Testing whether energies add for a three-term power-law potential in two dimensions

(a) A particle in two dimensions has H = −∇² + V with V = r³/2 − 16/r + 1/r² (ħ²/2m = 1). E₀ is its lowest energy. The ground state has no node, so work among radial states. Here ∇²ψ = ψ″ + ψ′/r, with weight r. Let e₁ and e₂ be the corresponding energies with V replaced by V₁ = r³/2 and by V₂ = 1/r² − 16/r. Prove or refute the claim E₀ ≥ e₁ + e₂.
(b) As in (a), with V = 9r³ − 16/r + 1/r², V₁ = −16/r and V₂ = 9r³ + 1/r².

Bounds are rounded outwards (lower ones down, upper ones up). Percentages and bounds on e₁ + e₂ come from the rounded numbers as printed.

(a) Adding the two Hamiltonians counts the kinetic energy twice, so the claim is not automatic. For real W(r), integrating ‖ψ′ + Wψ‖² by parts gives H = A†A + U, with A = d/dr + W and U = V + div W − W², where div W = W′ + W/r (it is enough to treat ψ that vanish near r = 0). As A†A ≥ 0, H ≥ inf U, and a number lies under U if the difference can be written with no negative term.

For V₁. With W = ar, U = r³/2 − a²r² + 2a, and inf U is largest near a = 0.891. For W = r,
  div W = 2 and W² = r²
  U = r³/2 − r² + 2
  U − 7/5 = r³/2 − r² + 3/5 = (r − 4/3)²(r/2 + 1/3) + 1/135 ≥ 0
so e₁ ≥ 7/5 = 1.4.

For V₂. With W = b + a/r, U = −b² + (−2ab + b − 16)/r + (1 − a²)/r², and inf U is largest near a = −1.00 and b = 5.33. For W = 16/3 − 1/r,
  div W = 16/(3r) and W² = 256/9 − 32/(3r) + 1/r²
  U = −256/9
so e₂ ≥ −256/9 > −28.45.

For V. The state ψ = r e^(−ar) has ⟨rⁿ⁺¹⟩/⟨rⁿ⟩ = (n + 4)/(2a), and kinetic energy a²/3. So ⟨H⟩ = a²/3 + 15/(2a³) − 32a/3 + 2a²/3, which has a minimum near a = 5.35, and a = 5 gives E₀ ≤ 25/3 + 3/50 − 160/3 + 50/3 = −4241/150 < −28.27.

So E₀ ≤ −28.27 < −27.05 ≤ e₁ + e₂, and the claim is false. Numerically (uncertified) e₁ ≈ 1.658, e₂ ≈ −28.444 and E₀ ≈ −28.395, so the sum is off by 4.5% of the zero-point energy (35.6).

(b) For V₁. Take ψ = φ = e^(−16r), so that ψ′/φ = −16. Averaging over the normalized φ², ⟨rⁿ⁺¹⟩/⟨rⁿ⟩ = (n + 2)/32, so ⟨1/r⟩ = 32. Then
  kinetic = 256
  potential = ⟨−16/r⟩ = −512
and e₁ ≤ 256 − 512 = −256.

For V₂. The state ψ = r e^(−a²r²/2) has ⟨rⁿ⁺²⟩/⟨rⁿ⟩ = (n + 4)/(2a²) and ⟨r⟩ = 3√π/(4a), and kinetic energy a². So ⟨H⟩ = a² + 135√π/(8a³) + a², which has a minimum near a = 1.86, and a = 9/5 gives e₂ ≤ 81/25 + 625√π/216 + 81/25 < 11.61.

For V. With W = a, U = 9r³ − a² + (a − 16)/r + 1/r², and inf U is largest near a = 3.20. For W = 3,
  div W = 3/r and W² = 9
  U = 9r³ − 9 − 13/r + 1/r²
  r²(U + 205/4) = 9r⁵ + 169r²/4 − 13r + 1 = (169/4)(r − 2/13)² + 9r⁵ ≥ 0
so E₀ ≥ −205/4 = −51.25.

So e₁ + e₂ ≤ −244.39 < −51.25 ≤ E₀, and the claim is true here. Numerically (uncertified) e₁ ≈ −256.000, e₂ ≈ 11.535 and E₀ ≈ −27.648, so the sum is off by 597% of the zero-point energy (36.3).